Borromean windows of ABCD and its parts, in barrier-ringed wells

Particles move in the three-dimensional continuum at zero total momentum, with H = Σkᵢpᵢ² + gΣxᵢⱼ v(rᵢⱼ), p = −i∇ and v(r) = −exp(−r²) + 0.1 exp(−(r/2)²). Here k = ħ²/2m is 1 for A, 1/2 for B, 1 for C and 1/10 for D, and x is 1 for AB, 1.1 for AC, 0.51 for AD, 0.5 for BC, 0 for BD and 0.73 for CD. For ABC, ABD, ACD, BCD and ABCD, numbered as written, bound the critical g above which H has negative spectrum. Which can be bound while none of their parts is?

Bounds are rounded outwards (lower ones down, upper ones up), which can only narrow a proved window. The table's ratios come from the printed bounds, and are also rounded outwards.

Counting nodes at zero energy shows that p² + gv first binds at g₀ ∈ [3.879, 3.8791]. So a pair binds at g₀(kᵢ + kⱼ)/x, which is in [5.818, 5.819] for AB, [7.052, 7.053] for AC, [8.366, 8.367] for AD, [11.637, 11.638] for BC and [5.845, 5.846] for CD.
If the kinetic energy T is at least Σaᵢⱼpᵢⱼ², with each pᵢⱼ conjugate to rᵢⱼ, then H ≥ 0 for g ≤ g₀ min(a/x). The naive shares (kᵢ + kⱼ)/(number of bodies − 1) drop each pair's overall motion, and Hall and Post's (kᵢ + kⱼ)(mᵢ + mⱼ)/Σm do not. Better still, take a simplex with squared edges Dᵢⱼ, put (Dⱼₗ − Dᵢₗ)/2Dᵢⱼ of each spectator's pₗ into pᵢⱼ, match T whenever pᵢ = −pⱼ and the rest vanish, and tune D until a is nearly proportional to x. Shares and their equations are exact rationals, used unrounded, and decimals of a/x are rounded down. In the other direction, a trial state has negative energy above g = ⟨T⟩/⟨−Σxv⟩.

ABC. For AB, AC and BC, the naive a/x = (3/4, 10/11, 3/2) gives 2.909, and Hall and Post's (9/8, 10/11, 9/4) gives 3.526. Edges D₁₂ = 25, D₁₃ = 37 and D₂₃ = 36 give p₁₂ = (p₁ − p₂)/2 − (1/50)p₃, p₁₃ = (p₁ − p₃)/2 + (11/74)p₂ and p₂₃ = (p₂ − p₃)/2 + (1/6)p₁. Matching needs
a₁₂ + 0.1234 a₁₃ + (1/9) a₂₃ ≈ 1.5
0.2704 a₁₂ + a₁₃ + (4/9) a₂₃ = 2
0.2304 a₁₂ + 0.4207 a₁₃ + a₂₃ ≈ 1.5
so T ≈ 1.260 p₁₂² + 1.380 p₁₃² + 0.6293 p₂₃². Now a/x ≥ (1.259, 1.254, 1.258), and nothing binds up to 4.864. A Gaussian with ⟨r²⟩ ≈ (1.74, 2.22, 2.22) has ⟨T⟩ ≤ 3.678 and ⟨Σxv⟩ ≤ −0.5573, so its energy is negative from g = 6.600.

ABD. For AB and AD, the naive a/x = (3/4, 1.078) gives 2.909, and Hall and Post's (9/26, 1.825) gives only 1.342. Edges D₁₂ = 42, D₁₃ = 59 and D₂₃ = 57 give p₁₂ = (p₁ − p₂)/2 − (1/42)p₃, p₁₃ = (p₁ − p₃)/2 + (15/118)p₂ and p₂₃ = (p₂ − p₃)/2 + (17/114)p₁. Matching needs
a₁₂ + 0.1390 a₁₃ + 0.1231 a₂₃ ≈ 1.5
0.2744 a₁₂ + a₁₃ + 0.4214 a₂₃ ≈ 1.1
0.2268 a₁₂ + 0.3933 a₁₃ + a₂₃ ≈ 0.6
so T ≈ 1.400 p₁₂² + 0.7153 p₁₃² + 0.001144 p₂₃². Now a/x ≥ (1.400, 1.402), and nothing binds up to 5.430. A Gaussian with ⟨r²⟩ ≈ (1.89, 2.26, 2.26) has ⟨T⟩ ≤ 2.388 and ⟨Σxv⟩ ≤ −0.3254, so its energy is negative from g = 7.339.

ACD. For AC, AD and CD, the naive a/x = (10/11, 1.078, 0.7534) gives 2.922, and Hall and Post's (10/33, 1.977, 1.381) gives only 1.175. Edges D₁₂ = 66, D₁₃ = 51 and D₂₃ = 40 give p₁₂ = (p₁ − p₂)/2 − (1/12)p₃, p₁₃ = (p₁ − p₃)/2 − (13/51)p₂ and p₂₃ = (p₂ − p₃)/2 − (3/16)p₁. Matching needs
a₁₂ + 0.5699 a₁₃ + 0.4727 a₂₃ ≈ 2
0.3403 a₁₂ + a₁₃ + 0.0977 a₂₃ ≈ 1.1
0.1736 a₁₂ + 0.0601 a₁₃ + a₂₃ ≈ 1.1
so T ≈ 1.266 p₁₂² + 0.5866 p₁₃² + 0.8449 p₂₃². Now a/x ≥ (1.151, 1.150, 1.157), and nothing binds up to 4.460. A Gaussian with ⟨r²⟩ ≈ (2.42, 1.92, 1.66) has ⟨T⟩ ≤ 3.016 and ⟨Σxv⟩ ≤ −0.4966, so its energy is negative from g = 6.074.

BCD. For BC and CD, the naive a/x = (3/2, 0.7534) gives 2.922, and Hall and Post's (9/13, 1.275) gives only 2.685. Edges D₁₂ = 556, D₁₃ = 500 and D₂₃ = 84 give p₁₂ = (p₁ − p₂)/2 − (52/139)p₃, p₁₃ = (p₁ − p₃)/2 − (59/125)p₂ and p₂₃ = (p₂ − p₃)/2 − (1/3)p₁. Matching needs
a₁₂ + 0.9448 a₁₃ + (25/36) a₂₃ ≈ 1.5
0.7641 a₁₂ + a₁₃ + (1/36) a₂₃ ≈ 0.6
0.0159 a₁₂ + 0.00078 a₁₃ + a₂₃ ≈ 1.1
so T ≈ 0.7405 p₁₂² + 0.004006 p₁₃² + 1.088 p₂₃². Now a/x ≥ (1.480, 1.490), and nothing binds up to 5.740. A Gaussian with ⟨r²⟩ ≈ (5.94, 5.04, 1.71) has ⟨T⟩ ≤ 1.729 and ⟨Σxv⟩ ≤ −0.2106, so its energy is negative from g = 8.210.

ABCD. For AB, AC, AD, BC and CD, the naive a/x = (1/2, 20/33, 0.7189, 1, 0.5022) gives 1.939, and Hall and Post's (9/28, 0.2597, 1.694, 9/14, 1.183) gives only 1.007. Edges D₁₂ = 135, D₁₃ = 138, D₁₄ = 104, D₂₃ = 152, D₂₄ = 114 and D₃₄ = 95 give p₁₂ = (p₁ − p₂)/2 + (7/135)p₃ + (1/27)p₄, p₁₃ = (p₁ − p₃)/2 + (17/276)p₂ − (3/92)p₄, p₁₄ = (p₁ − p₄)/2 − (21/208)p₂ − (43/208)p₃, p₂₃ = (p₂ − p₃)/2 + (3/304)p₁ − (1/16)p₄, p₂₄ = (p₂ − p₄)/2 − (31/228)p₁ − (1/4)p₃ and p₃₄ = (p₃ − p₄)/2 − (17/95)p₁ − (1/5)p₂. Matching needs
a₁₂ + 0.1922 a₁₃ + 0.3612 a₁₄ + 0.2402 a₂₃ + 0.4045 a₂₄ + 0.00044 a₃₄ ≈ 1.5
0.2008 a₁₂ + a₁₃ + 0.4995 a₁₄ + 0.2600 a₂₃ + 0.0130 a₂₄ + 0.4610 a₃₄ ≈ 2
0.2143 a₁₂ + 0.2837 a₁₃ + a₁₄ + 0.0052 a₂₃ + 0.1325 a₂₄ + 0.1031 a₃₄ ≈ 1.1
0.3045 a₁₂ + 0.3154 a₁₃ + 0.0112 a₁₄ + a₂₃ + (9/16) a₂₄ + 0.49 a₃₄ ≈ 1.5
0.2884 a₁₂ + 0.0089 a₁₃ + 0.1592 a₁₄ + 0.3164 a₂₃ + a₂₄ + 0.09 a₃₄ ≈ 0.6
0.00022 a₁₂ + 0.2185 a₁₃ + 0.0860 a₁₄ + 0.1914 a₂₃ + (1/16) a₂₄ + a₃₄ ≈ 1.1
so T ≈ 0.9894 p₁₂² + 1.089 p₁₃² + 0.5012 p₁₄² + 0.4924 p₂₃² + 0.004213 p₂₄² + 0.7243 p₃₄². Now a/x ≥ (0.9893, 0.9900, 0.9827, 0.9847, 0.9921), and nothing binds up to 3.811. A Gaussian with ⟨r²⟩ ≈ (2.08, 2.23, 1.75, 2.39, 1.83, 1.67) has ⟨T⟩ ≤ 4.269 and ⟨Σxv⟩ ≤ −0.8219, so its energy is negative from g = 5.195.

Sums of correlated Gaussians (their number and time in brackets) give upper bounds. A cluster also has negative spectrum once any part of it does, which gives the better upper bound 5.819 for ABD (from AB) and 5.846 for BCD (from CD). The last column is the critical g relative to the g at which one of the cluster's pairs first binds, so it is at most 1.
cluster | critical g ≥ | ≤, small basis | ≤, large basis | ratio
ABC | 4.864 | 5.657 (8, 0.1 s) | 5.616 (32, 0.8 s) | [0.835, 0.966]
ABD | 5.430 | 5.841 (8, 0.1 s) | 5.823 (32, 0.8 s) | [0.933, 1.000]
ACD | 4.460 | 5.240 (8, 0.1 s) | 5.213 (32, 0.8 s) | [0.762, 0.892]
BCD | 5.740 | 5.858 (8, 0.1 s) | 5.848 (32, 0.9 s) | [0.981, 1.000]
ABCD | 3.811 | 4.664 (10, 0.2 s) | 4.631 (48, 2.3 s) | [0.654, 0.796]
ABC is bound with no bound part for 5.616 < g ≤ 5.818. For ABD no window below the pair's 5.818 is proved. ACD is bound with no bound part for 5.213 < g ≤ 5.845. For BCD no window below the pair's 5.845 is proved. ABCD has negative spectrum before any pair does, but ACD is only excluded up to 4.460, so which of them binds first is undecided.